27 + 27 unequal charges on the sphere S⁵ with the long-range repulsion −r

54 classical particles lie on the unit sphere in ℝ⁶: 27 of kind A with charge q = 1 and 27 of kind B with charge q = 2. A pair at chord distance r has the energy qq′ times −r. Enclose the lowest total energy E₀.

Bounds are rounded outwards (lower ones down, upper ones up). Unless stated otherwise, gaps come from the printed bounds, and shares of the gap are rounded so that they add up.

With t = x·y = 1 − r²/2, two unit charges have f(t) = −(2 − 2t)^(1/2). The zonal polynomials of S⁵ are P₁ = t, P₂ = (6t² − 1)/5, P₃ = (8t³ − 3t)/5, P₄ = (80t⁴ − 48t² + 3)/35, … By the addition theorem, Σ_ij z_i z_j P_k(t_ij) ≥ 0 for any weights z.

First take z = q. Then any h = Σ c_k P_k ≤ f with c₁, c₂, … ≥ 0 gives E₀ ≥ [6561c₀ − 135h(1)]/2, as Σq = 81 and Σq² = 135. That is the Delsarte–Yudin problem for M = 243/5 ≈ 48.6 equal particles. If their low multipoles vanished, a particle's partners would have Σ t^j = M⟨t^j⟩ − 1, with the uniform average ⟨t^j⟩, that is −1, 7.1, −1, 2.0375, −1, 0.5188, … The best h of degree m touches f at the nodes t of their Gauss or Radau rule, with weights w, and proves 67.5 Σ w f. The table uses the unrounded t and w.
m | t (w) | f(t) | lower bound
1 | −0.021 (47.6) | −1.429 | −4591.4
2 | −1 (6.39), 0.131 (41.21) | −2.000, −1.318 | −4530.3
3 | −0.448 (21.4), 0.328 (26.2) | −1.702, −1.160 | −4508.93
4 | −1 (1.3), −0.332 (24.2), 0.377 (22.1) | −2.000, −1.632, −1.116 | −4506.791
5 | −0.811 (3.29), −0.274 (23.53), 0.391 (20.78) | −1.903, −1.596, −1.104 | −4506.508

A single h touches f at the same t for all pairs, whatever their charges. Instead give pairs of the kinds a and b their own h_ab = c_ab + Σ G_k[a, b] P_k ≤ f. If the matrices G_k are positive semidefinite, each multipole term T_k = ½ Σ_ij q_i q_j G_k[a_i, a_j] P_k(t_ij) is nonnegative, and E is a constant plus Σ_pairs qq′(f − h_ab) + Σ T_k. A certificate of degree 4, checked in interval arithmetic, is
h_AA = −1.381441 + 0.747 P₁ + 0.17669 P₂ + 0.07137 P₃ + 0.02312 P₄
h_AB = −1.381631 + 0.7449 P₁ + 0.17315 P₂ + 0.06531 P₃ + 0.01869 P₄
h_BB = −1.381963 + 0.74281 P₁ + 0.16969 P₂ + 0.06003 P₃ + 0.01511 P₄
The G_k pass an exact positivity test, with determinants 3.1×10⁻⁶, 1.6×10⁻⁶, 1.9×10⁻⁵, 2.7×10⁻⁸. The constant is qq′c_ab for each pair, less ½q² Σ_k G_k[a, a] for each particle:
E₀ ≥ 351 × (−1.381441) + 1458 × (−1.381631) + 1404 × (−1.381963) − 13.5 × 1.01818 − 54 × 0.98764 = −4506.657831.

Semidefinite programs give the best certificates. The middle columns are the dual optimum's nearest shell with at least 0.05 partners, as t (partners), and are uncertified.
degree | A around A | A around B | B around B | lower bound | seconds
1 | −0.004 (26) | −0.017 (27) | −0.03 (26) | −4591.4 | 0.06
2 | 0.16 (23.09) | 0.138 (22.94) | 0.116 (22.81) | −4530.2 | 0.1
4 | 0.47 (12.99) | 0.394 (10.51) | 0.33 (14.2) | −4506.651 | 0.1
5 | 0.547 (7.85) | 0.412 (10.89) | 0.328 (13.52) | −4506.261 | 0.1
6 | 0.536 (8.9) | 0.413 (10.25) | 0.33 (13.76) | −4506.260 | 0.1
10 | 0.535 (9.23) | 0.41 (10.13) | 0.334 (13.74) | −4506.255 | 0.2
18 | 0.535 (9.23) | 0.41 (10.13) | 0.334 (13.74) | −4506.255 | 0.5

The best of 407 numerical descents has its nearest pairs in these ranges (up to four in a row).
pairs | t (partners) | energy of all such pairs
A around A | 0.73 to −0.78 (25.63), −0.86 (0.07), −0.94 to −0.98 (0.3) | −482.3762
A around B | 0.53 to −0.99 (27) | −2046.3816
B around B | 0.4 to 0.24 (12.74), −0.25 to −0.53 (12.59), −0.99 to −1 (0.67) | −1977.2940
So −4506.255 ≤ E₀ ≤ −4506.051. Relative to the correlation energy (the 73.14 saved over random positions), the gap is 0.62% with a single h of degree 5, and with matrices 117% at degree 1, 33% at 2, 0.82% at 4, 0.29% at 5, 0.29% at 6, 0.28% at 10 and 0.28% at 18.

From unrounded values, the last gap comes from f − h on AB pairs (31%), f − h on AA pairs (27%), T₅ (13%), T₄ (7%) and other terms, each no larger (22% in all). In the degree-18 certificate, the top eigenvectors of G₁, G₂, …, times the charges, weight a B 1.99, 1.94, 1.78, 1.49, 0.94 times as much as an A, against the charge ratio 2.